A moment bootstrap for the ionic Hubbard model on the chain at n = 13/8

Spin-½ electrons move on an infinite one-dimensional lattice with sites A and B in each cell. Each cell's bonds, with the far end's cell offset in brackets, are A–B, B–A(1). Each site has two bonds.

  H = −Σ_bonds t T_ij + Σ_sites [U d_i + ε n_i],

with T_ij = Σ_σ (c†_iσ c_jσ + h.c.), n_i = n_i↑ + n_i↓ and d_i = n_i↑ n_i↓. Here t = 1 and U = 10; ε = −3 on A; ε = 3 on B. There are n = 13/8 electrons per site, or 13/4 per cell, and e is the ground-state energy per site. Which families of operators raise the lower bound on e most?

Bounds on e are rounded outwards (lower ones down, upper ones up). Gaps and percentages come from the rounded bounds.

For any operators O_a, the matrix ⟨O_a† O_b⟩ is positive semidefinite. The expectation values (moments) of a ground state averaged over the symmetries of H obey this. So the least energy of all symmetric moments that do, and that have the given density, is a lower bound, which a sum of squares certifies. Sites are named by position, so B1 is site B of cell 1. The equations of motion
  [c↑(A1), H] = −[c↑(B0) + c↑(B1)] − 3 c↑(A1) + 10 n↓(A1) c↑(A1),
  [c↑(B0), H] = −[c↑(A0) + c↑(A1)] + 3 c↑(B0) + 10 n↓(B0) c↑(B0)
suggest which O to try.

Positive density matrices on single bonds, kept throughout, give e ≥ 4.89791. At that optimum the amplitudes g = ⟨c†_i↑ c_j↑⟩ around site A have Σg² = 2 × 0.104² ≈ 0.022, within Pauli's limit ⟨n↑⟩(1 − ⟨n↑⟩) = 0.969 × 0.031 ≈ 0.030. Operators are taken from windows: those of radius 0 to 6, counted in bonds, around the sites A0 B0 hold 2, 4, 6, 8, 10, 12 and 14 sites. Taking as O every c_i and c†_i in the largest window gives 4.91844. That optimum has Σg² = 2 × 0.095² ≈ 0.018. The site is empty, spin up, spin down or doubly occupied with probabilities 0, 0.029, 0.029 and 0.942, for which Cauchy–Schwarz allows 0.029(√0 + √0.942)² ≈ 0.027. Adding b_iσ = (2n_i,−σ − 1)c_iσ gives 4.94267. With windows of radius 0, 1, 2, 3, 5 and 6 this bound is 4.89791, 4.91803, 4.93719, 4.93984, 4.94249 and 4.94267.

Upper bounds come from trial states. Uncorrelated sites, filled at random so as to minimize just the on-site terms, have energy 5.125. A Hartree–Fock state (local spins up to 0.35, a net spin of 0.19 per site) gives e ≤ 4.97426. Matrix-product states of bond dimension 16, 40 and 100 give e ≤ 4.97115, 4.97074 and 4.97070. A gap is the distance from a lower bound to 4.97070, relative to the energy 5.125 − 4.97070 = 0.15430 gained over the uncorrelated sites.

Each round now tries every remaining family and keeps the best. One-site operators fill the window of radius 5, and the others that of radius 4, which has 9 bonds. Here a pair i, j is a bond; a triple i, j, k is any three connected sites; l is two bonds from i; ñ_i = n_i − 1; S is the spin. Adjoints and all spin components are included. The 3-site ρ is the density matrix of the sites A0 B0 A1 and B0 A1 B1. A ground state also has ⟨[H, O]⟩ = 0, which is tried for number-conserving O of low degree whose equation needs no new moments. Trials above a size limit were skipped. Each entry is the rise of the rounded lower bound, in percent of the distance 0.02803 from 4.94267 to the upper bound, and 0 stands for anything under 0.05.
family | new moments at first | round 1 | round 2 | round 3 | round 4 | round 5
{n_i, n_i², S_i, c†_i c_j} | 165 | 0 | 0.1 | 0 | 0 | 0
{c_i c_i, c_i c_j} | 57 | 0 | 0 | 0 | 0.1 | 0.1
ñ_i c_j | 122 | 10.4 | 0.8 | 0.4 | 1.9 | not tried
S_i c_j | 156 | 21.8 | 0.9 | 0.9 | 1.0 | not tried
c†_i c_j c_j | 122 | 0.3 | 0.4 | 0.4 | 0.9 | not tried
S_i S_j | 34 | 0 | 0 | 0 | 0 | 0
ñ_i ñ_j | 14 | 0 | 0 | 0 | 0 | 0
{c†_i b_j, b†_i b_j} | 310 | 25.8 | 0.1 | 0 | 0 | not tried
c†_i c_j c_k | 544 | 12.7 | 2.2 | 1.4 | kept | kept
c†_i c_l | 44 | 0 | 0 | 0 | 0 | 0
ñ_i c_l | 116 | 33.3 | 0.6 | 0.8 | 2.6 | kept
S_i c_l | 144 | 48.4 | 2.4 | kept | kept | kept
3-site ρ | 94 | 67.5 | kept | kept | kept | kept
⟨[H, O]⟩ = 0 | 0 | 0.4 | 0.4 | 0.2 | 0.3 | 0.7
Once c†_i c_j c_k is in, the gain from ñ_i c_l grows from 0.8% to 2.6%. Once c†_i c_j c_k is in, the gain from ñ_i c_j grows from 0.4% to 1.9%. Most of what S_i c_l offered in round 1 is also supplied by 3-site ρ. Most of what ñ_i c_l offered in round 1 is also supplied by 3-site ρ.

In the ladder each row adds to those above it. The last columns are some uncertified means at one optimum. Sums and limits use their unrounded values.
added | moments | largest matrix | seconds for this solve alone | lower bound | gap | d_i on A | n_i on A | d_i on B | n_i on B | T_ij | Σg² | its Cauchy–Schwarz limit
bonds only | 14 | 4 | <0.1 | 4.89791 | 47% | 0.937 | 1.937 | 0.313 | 1.313 | 0.416 | 0.022 | 0.030
c_i | 32 | 14 | <0.1 | 4.91844 | 34% | 0.942 | 1.942 | 0.308 | 1.308 | 0.381 | 0.018 | 0.027
b_i | 74 | 28 | <0.1 | 4.94267 | 18% | 0.945 | 1.945 | 0.305 | 1.305 | 0.348 | 0.015 | 0.026
3-site ρ | 168 | 28 | 0.1 | 4.96159 | 5.9% | 0.950 | 1.949 | 0.301 | 1.301 | 0.319 | 0.013 | 0.025
S_i c_l | 304 | 44 | 0.2 | 4.96225 | 5.5% | 0.950 | 1.950 | 0.301 | 1.300 | 0.317 | 0.013 | 0.024
c†_i c_j c_k | 1036 | 92 | 3 | 4.96264 | 5.2% | 0.950 | 1.950 | 0.300 | 1.300 | 0.315 | 0.012 | 0.024
ñ_i c_l | 1323 | 108 | 4 | 4.96338 | 4.7% | 0.951 | 1.951 | 0.300 | 1.299 | 0.313 | 0.012 | 0.024
⟨[H, O]⟩ = 0 | 1323 | 108 | 5 | 4.96357 | 4.6% | 0.952 | 1.952 | 0.298 | 1.298 | 0.308 | 0.012 | 0.023

From the bound 4.96357 after round 5, leaving out 3-site ρ costs 0.00254; c_i costs 0.00143; b_i costs 0.00137; c†_i c_j c_k costs 0.00101; S_i c_l costs 0.00094; ñ_i c_l costs 0.00084; ⟨[H, O]⟩ = 0 costs 0.00019.

The gap 0.00713 of the best bound splits among the terms of H by the difference of their uncertified means:
term | coefficient per site | mean in the bound | in the best trial state | part of the gap
d_i on A | 5 | 0.95216 | 0.95443 | 0.0114
n_i on A | −1.5 | 1.95202 | 1.95430 | −0.0034
d_i on B | 5 | 0.29846 | 0.29613 | −0.0117
n_i on B | 1.5 | 1.29798 | 1.29570 | −0.0034
T_ij | −1 | 0.30846 | 0.29425 | 0.0142

Result: 4.96357 ≤ e ≤ 4.97070, a gap of 4.6%. The best mean-field energy found, 4.97426, is too high by 0.00356 to 0.01069.